An expectation value from energy bounds for a quadratic-plus-quartic potential on the line

(a) A particle on the line has H = −d²/dx² + V with V = x⁴/2 + x² (ħ²/2m = 1). E₀ is its lowest energy. Enclose ⟨x²⟩₀, the average in the eigenstate of energy E₀.
(b) As in (a), with V = 2x⁴ + x².
(c) As in (a), with V = 9x⁴ + x².

Bounds are rounded outwards (lower ones down, upper ones up). Gaps and percentages come from the rounded numbers as printed.

(a) The ground state has no node, so work among even states. By symmetry all formulas are written for x > 0.

If H + λO ≥ e, then E₀ + λ⟨O⟩₀ ≥ e. With an upper bound on E₀, each sign of λ bounds ⟨O⟩₀ from one side. Here O = x². Take ψ = (1 + 2x²/5)φ with φ = e^(−x²), so that ψ′/φ = −4x³/5 − 6x/5. Averaging over the normalized φ², ⟨xⁿ⁺²⟩/⟨xⁿ⟩ = (n + 1)/4, so ⟨x²⟩ = 1/4, ⟨x⁴⟩ = 3/16, ⟨x⁶⟩ = 15/64 and ⟨x⁸⟩ = 105/256. Then
  norm = ⟨4x⁴/25 + 4x²/5 + 1⟩ = 3/100 + 1/5 + 1 = 123/100
  kinetic = ⟨16x⁶/25 + 48x⁴/25 + 36x²/25⟩ = 3/20 + 9/25 + 9/25 = 87/100
  potential = ⟨2x⁸/25 + 14x⁶/25 + 13x⁴/10 + x²⟩ = 21/640 + 21/160 + 39/160 + 1/4 = 421/640
and E₀ ≤ (87/100 + 421/640)/(123/100) = 4889/3936 < 1.2422. That decimal is used below.

For real W(x), integrating ‖ψ′ + Wψ‖² by parts gives H = A†A + U, with A = d/dx + W and U = V + W′ − W² (W(0) = 0 leaves no boundary term). As A†A ≥ 0, H ≥ inf U, and a number lies under U if the difference can be written with no negative term.

With λ = 2, V becomes x⁴/2 + 3x². For W = 3x²/32 + 29x/16,
  W′ = 3x/16 + 29/16 and W² = 9x⁴/1024 + 87x³/256 + 841x²/256
  U = 503x⁴/1024 − 87x³/256 − 73x²/256 + 3x/16 + 29/16
  U − 9/5 = (x − 3/4)²(503x²/1024 + 53x/135 + 1/45) + 1211x³/276480 + 1279x²/245760 ≥ 0
so H + 2O ≥ 9/5 = 1.8. Hence ⟨O⟩₀ ≥ (9/5 − 1.2422)/2 = 2789/10000 > 0.278.

With λ = −1, V becomes x⁴/2. For W = x²/4 + 3x/4,
  W′ = x/2 + 3/4 and W² = x⁴/16 + 3x³/8 + 9x²/16
  U = 7x⁴/16 − 3x³/8 − 9x²/16 + x/2 + 3/4
  U − 3/4 = 7x⁴/16 − 3x³/8 − 9x²/16 + x/2 = x(x − 1)²(7x/16 + 1/2) ≥ 0
so H − O ≥ 3/4 = 0.75. Hence ⟨O⟩₀ ≤ (3/4 − 1.2422)/(−1) = 2461/5000 < 0.493.

So 0.278 ≤ ⟨x²⟩₀ ≤ 0.493, a gap of 45% of the observable's standard deviation (0.478). Numerically (uncertified) ⟨x²⟩₀ ≈ 0.3548. On the same scale the lower bound misses it by 16%, and the upper by 29%.

(b) Take ψ = (1 + 3x²/4)φ with φ = e^(−3x²/2), so that ψ′/φ = −9x³/4 − 3x/2. Averaging over the normalized φ², ⟨xⁿ⁺²⟩/⟨xⁿ⟩ = (n + 1)/6, so ⟨x²⟩ = 1/6, ⟨x⁴⟩ = 1/12, ⟨x⁶⟩ = 5/72 and ⟨x⁸⟩ = 35/432. Then
  norm = ⟨9x⁴/16 + 3x²/2 + 1⟩ = 3/64 + 1/4 + 1 = 83/64
  kinetic = ⟨81x⁶/16 + 27x⁴/4 + 9x²/4⟩ = 45/128 + 9/16 + 3/8 = 165/128
  potential = ⟨9x⁸/8 + 57x⁶/16 + 7x⁴/2 + x²⟩ = 35/384 + 95/384 + 7/24 + 1/6 = 51/64
and E₀ ≤ (165/128 + 51/64)/(83/64) = 267/166 < 1.609.

With λ = 4, V becomes 2x⁴ + 5x². For W = 3x²/10 + 12x/5,
  W′ = 3x/5 + 12/5 and W² = 9x⁴/100 + 36x³/25 + 144x²/25
  U = 191x⁴/100 − 36x³/25 − 19x²/25 + 3x/5 + 12/5
  U − 12/5 = 191x⁴/100 − 36x³/25 − 19x²/25 + 3x/5 = x(x − 2/3)²(191x/100 + 854/975) + (3/13)x(x − 43/45)² ≥ 0
so H + 4O ≥ 12/5 = 2.4. Hence ⟨O⟩₀ ≥ (12/5 − 267/166)/4 = 657/3320 > 0.197.

With λ = −2, V becomes 2x⁴ − x². For W = 2x²/3 + 5x/6,
  W′ = 4x/3 + 5/6 and W² = 4x⁴/9 + 10x³/9 + 25x²/36
  U = 14x⁴/9 − 10x³/9 − 61x²/36 + 4x/3 + 5/6
  U − 5/6 = 14x⁴/9 − 10x³/9 − 61x²/36 + 4x/3 = (14/9)x²(x − 1)² + 2x(x − 13/16)² + 5x/384 ≥ 0
so H − 2O ≥ 5/6 > 0.833. Hence ⟨O⟩₀ ≤ (5/6 − 267/166)/(−2) = 193/498 < 0.388.

So 0.197 ≤ ⟨x²⟩₀ ≤ 0.388, a gap of 56% of the observable's standard deviation (0.341). Numerically (uncertified) ⟨x²⟩₀ ≈ 0.2571. On the same scale the lower bound misses it by 18%, and the upper by 38%.

(c) Take ψ = (1 + 7x²/6)φ with φ = e^(−7x²/3), so that ψ′/φ = −49x³/9 − 7x/3. Averaging over the normalized φ², ⟨xⁿ⁺²⟩/⟨xⁿ⟩ = 3(n + 1)/28, so ⟨x²⟩ = 3/28, ⟨x⁴⟩ = 27/784, ⟨x⁶⟩ = 405/21952 and ⟨x⁸⟩ = 1215/87808. Then
  norm = ⟨49x⁴/36 + 7x²/3 + 1⟩ = 3/64 + 1/4 + 1 = 83/64
  kinetic = ⟨2401x⁶/81 + 686x⁴/27 + 49x²/9⟩ = 35/64 + 7/8 + 7/12 = 385/192
  potential = ⟨49x⁸/4 + 805x⁶/36 + 34x⁴/3 + x²⟩ = 1215/7168 + 5175/12544 + 153/392 + 3/28 = 54165/50176
and E₀ ≤ (385/192 + 54165/50176)/(83/64) < 2.3786. That decimal is used below.

With λ = 9, V becomes 9x⁴ + 10x². For W = 3x²/5 + 88x/25,
  W′ = 6x/5 + 88/25 and W² = 9x⁴/25 + 528x³/125 + 7744x²/625
  U = 216x⁴/25 − 528x³/125 − 1494x²/625 + 6x/5 + 88/25
  U − 88/25 = 216x⁴/25 − 528x³/125 − 1494x²/625 + 6x/5 = x(x − 1/2)²(216x/25 + 2662/625) + (98/625)x(x − 13/14)² ≥ 0
so H + 9O ≥ 88/25 = 3.52. Hence ⟨O⟩₀ ≥ (88/25 − 2.3786)/9 = 5707/45000 > 0.126.

With λ = −4, V becomes 9x⁴ − 3x². For W = 4x²/3 + 4x/3,
  W′ = 8x/3 + 4/3 and W² = 16x⁴/9 + 32x³/9 + 16x²/9
  U = 65x⁴/9 − 32x³/9 − 43x²/9 + 8x/3 + 4/3
  U − 4/3 = 65x⁴/9 − 32x³/9 − 43x²/9 + 8x/3 = x(x − 2/3)²(65x/9 + 6) + 2x³/27 + x²/81 ≥ 0
so H − 4O ≥ 4/3 > 1.333. Hence ⟨O⟩₀ ≤ (4/3 − 2.3786)/(−4) = 15679/60000 < 0.262.

So 0.126 ≤ ⟨x²⟩₀ ≤ 0.262, a gap of 62% of the observable's standard deviation (0.219). Numerically (uncertified) ⟨x²⟩₀ ≈ 0.1668. On the same scale the lower bound misses it by 19%, and the upper by 43%.